Temple and Schur bounds for Cr₄V₂ as a square bipyramid

Sites 1, 2, 3, 4 are Cr³⁺ (s = 3/2); sites 5, 6 are V⁴⁺ (s = 1/2). H = Σ J Sᵢ·Sⱼ over 12 bonds (model values, cm⁻¹):
J = 34 on 4–5
J = 30 on 1–5, 2–5, 2–6, 3–5, 3–6, 4–6
J = 26 on 1–6
J = 10 on 1–2
J = 8 on 1–4, 2–3, 3–4
Bound E(S), the lowest energy of total spin S, and find the ground state's spin.

Bounds are rounded outwards (lower ones down, upper ones up), and the squared elements w and the terms of Schur's sum are rounded up. Errors and differences come from the printed numbers.

With S(…) summing spins, H is H₀ = 8 S(1,3)·S(2,4) + 30 S(1,2,3,4)·S(5,6) plus V = 2 S₁·S₂ − 4 S₁·S₆ + 4 S₄·S₅. If S(1,3), S(2,4), S(1,2,3,4) and S(5,6) have spins a, b, c and d, H₀ has Kambe's levels ε = −4 a(a+1) − 4 b(b+1) − 11 c(c+1) − 15 d(d+1) + 15 S(S+1). Piece by piece,
  2 S₁·S₂ ≥ −2×(3/2)×(3/2 + 1) = −7.5
  −4 S₁·S₆ ≥ −4×(3/2)×(1/2) = −3
  4 S₄·S₅ ≥ −4×(1/2)×(3/2 + 1) = −5
So V ≥ −7.5 − 3 − 5 = −15.5.

By Weyl, a sector's nth level is at least its nth ε − 15.5; ρ is this bound for n = 2. Its first Kambe state has ⟨H⟩ = η ≥ E, where each bond of V adds J × projection factors × the dot product of the groups it joins. V's squared elements w to other states follow from 6j symbols, and only nonzero ones are listed. Temple gives E ≥ η − Σw/(ρ − η) if η < ρ. The Schur complement gives E ≥ L if L < ρ and Σ w/(ε − 15.5 − L) ≤ η − L.

S = 2, 41 multiplets: (a, b, c, d) = (3, 3, 3, 1) at ε = −168, (2, 3, 3, 1) at −144, (3, 2, 3, 1) at −144, (1, 3, 3, 1) at −128, …
  η = −168 + 2×(1/2)×(1/2)×(−6) − 4×(1/4)×(1/2)×(−4) + 4×(1/4)×(1/2)×(−4) = −171, and ρ = −159.5.
  To (2, 3, 3, 1) at −144: w = (3×2 + 4)²×1/8 = 12.5
  To (3, 2, 3, 1) at −144: w = (3×2 + 4)²×1/8 = 12.5
  To (2, 2, 3, 1) at −120: w = 2²×27/80 = 1.35
  To (3, 3, 2, 1) at −102: w = (−4 − 4)²×1/4 = 16
  To (2, 3, 2, 1) at −78: w = 4²×3/40 = 1.2
  To (3, 2, 2, 1) at −78: w = 4²×3/40 = 1.2
  To (2, 3, 2, 0) at −48: w = 4²×9/80 = 1.8
  To (3, 2, 2, 0) at −48: w = 4²×9/80 = 1.8
  Temple: E ≥ −171 − 48.35/11.5 ≥ −175.21.
  Schur: L = −173.21 works, as 12.5/13.71 + 12.5/13.71 + 1.35/37.71 + 16/55.71 + 1.2/79.71 + 1.2/79.71 + 1.8/109.71 + 1.8/109.71 ≤ 0.9118 + 0.9118 + 0.0358 + 0.2873 + 0.0151 + 0.0151 + 0.0165 + 0.0165 = 2.2099 ≤ 2.21.

S = 3, 37 multiplets: (a, b, c, d) = (3, 3, 4, 1) at ε = −166, (2, 3, 4, 1) at −142, (3, 2, 4, 1) at −142, (1, 3, 4, 1) at −126, …
  η = −166 + 2×(1/2)×(1/2)×(−2) − 4×(1/4)×(1/2)×(−5) + 4×(1/4)×(1/2)×(−5) = −167, and ρ = −157.5.
  To (2, 3, 4, 1) at −142: w = (4×2 + 4)²×11/128 = 12.375
  To (3, 2, 4, 1) at −142: w = (4×2 + 4)²×11/128 = 12.375
  To (2, 2, 4, 1) at −118: w = 2²×11/80 = 0.55
  To (3, 3, 3, 1) at −78: w = (−4 − 4)²×99/448 < 14.15
  To (2, 3, 3, 1) at −54: w = 4²×99/896 < 1.768
  To (3, 2, 3, 1) at −54: w = 4²×99/896 < 1.768
  To (2, 3, 3, 0) at −24: w = 4²×33/224 < 2.358
  To (3, 2, 3, 0) at −24: w = 4²×33/224 < 2.358
  Temple: E ≥ −167 − 47.702/9.5 ≥ −172.03.
  Schur: L = −169.37 works, as 12.375/11.87 + 12.375/11.87 + 0.55/35.87 + 14.15/75.87 + 1.768/99.87 + 1.768/99.87 + 2.358/129.87 + 2.358/129.87 ≤ 1.043 + 1.043 + 0.016 + 0.187 + 0.018 + 0.018 + 0.019 + 0.019 = 2.363 ≤ 2.37.

S = 1, 33 multiplets: (a, b, c, d) = (3, 3, 2, 1) at ε = −162, (2, 3, 2, 1) at −138, (3, 2, 2, 1) at −138, (1, 3, 2, 1) at −122, …
  η = −162 + 2×(1/2)×(1/2)×(−9) − 4×(1/4)×(1/2)×(−3) + 4×(1/4)×(1/2)×(−3) = −166.5, and ρ = −153.5.
  To (2, 3, 2, 1) at −138: w = (2×2 + 4)²×27/160 = 10.8
  To (3, 2, 2, 1) at −138: w = (2×2 + 4)²×27/160 = 10.8
  To (3, 3, 1, 1) at −118: w = (−4 − 4)²×15/64 = 15
  To (2, 2, 2, 1) at −114: w = 2²×27/50 = 2.16
  To (2, 3, 1, 1) at −94: w = 4²×3/80 = 0.6
  To (3, 2, 1, 1) at −94: w = 4²×3/80 = 0.6
  To (2, 3, 1, 0) at −64: w = 4²×3/40 = 1.2
  To (3, 2, 1, 0) at −64: w = 4²×3/40 = 1.2
  Temple: E ≥ −166.5 − 42.36/13 ≥ −169.76.
  Schur: L = −168.48 works, as 10.8/14.98 + 10.8/14.98 + 15/34.98 + 2.16/38.98 + 0.6/58.98 + 0.6/58.98 + 1.2/88.98 + 1.2/88.98 ≤ 0.721 + 0.721 + 0.429 + 0.056 + 0.011 + 0.011 + 0.014 + 0.014 = 1.977 ≤ 1.98.

S = 4, 25 multiplets: (a, b, c, d) = (3, 3, 5, 1) at ε = −156, (2, 3, 5, 1) at −132, (3, 2, 5, 1) at −132, (3, 3, 4, 1) at −46, …
  η = −156 + 2×(1/2)×(1/2)×3 − 4×(1/4)×(1/2)×(−6) + 4×(1/4)×(1/2)×(−6) = −154.5, and ρ = −147.5.
  To (2, 3, 5, 1) at −132: w = (5×2 + 4)²×9/200 = 8.82
  To (3, 2, 5, 1) at −132: w = (5×2 + 4)²×9/200 = 8.82
  To (3, 3, 4, 1) at −46: w = (−4 − 4)²×1/6 < 10.67
  To (2, 3, 4, 1) at −22: w = 4²×11/75 < 2.347
  To (3, 2, 4, 1) at −22: w = 4²×11/75 < 2.347
  To (2, 3, 4, 0) at 8: w = 4²×11/60 < 2.934
  To (3, 2, 4, 0) at 8: w = 4²×11/60 < 2.934
  Temple: E ≥ −154.5 − 38.872/7 ≥ −160.06.
  Schur: L = −156.63 works, as 8.82/9.13 + 8.82/9.13 + 10.67/95.13 + 2.347/119.13 + 2.347/119.13 + 2.934/149.13 + 2.934/149.13 ≤ 0.967 + 0.967 + 0.113 + 0.02 + 0.02 + 0.02 + 0.02 = 2.127 ≤ 2.13.

Diagonalization certifies −172.2955 ≤ E(2) ≤ −172.2954. Errors from that upper end, relative to η − E ≈ −171 + 172.2954 = 1.2954, with Schur and Ritz keeping the lowest Kambe states exactly:
  Weyl: ≥ −183.5 (865%)
  Temple: ≥ −175.21 (225%)
  1 state: ≥ −173.21 (71%), ≤ −171 (100%)
  3 states: ≥ −172.360 (5.0%), ≤ −171.97 (25%)
  5 states: ≥ −172.347 (4.0%), ≤ −171.99 (24%)
  10 states: ≥ −172.345 (3.8%), ≤ −171.99 (24%)
  16 states: ≥ −172.2986 (0.25%), ≤ −172.263 (2.5%)
Second-order perturbation theory, −171 − 12.5/24 − 12.5/24 − 1.35/48 − 16/66 − 1.2/90 − 1.2/90 − 1.8/120 − 1.8/120 ≈ −172.369, is too low by 5.7% of η − E.

For other spins Weyl gives E(0) ≥ −163.5 from (3, 3, 1, 1), E(5) ≥ −153.5 from (3, 3, 6, 1), E(6) ≥ 26.5 from (3, 3, 6, 1), and no less for the rest. So S = 2 is lowest, by between −169.37 + 172.2954 = 2.9254 and −167 + 172.2955 = 5.2955 cm⁻¹.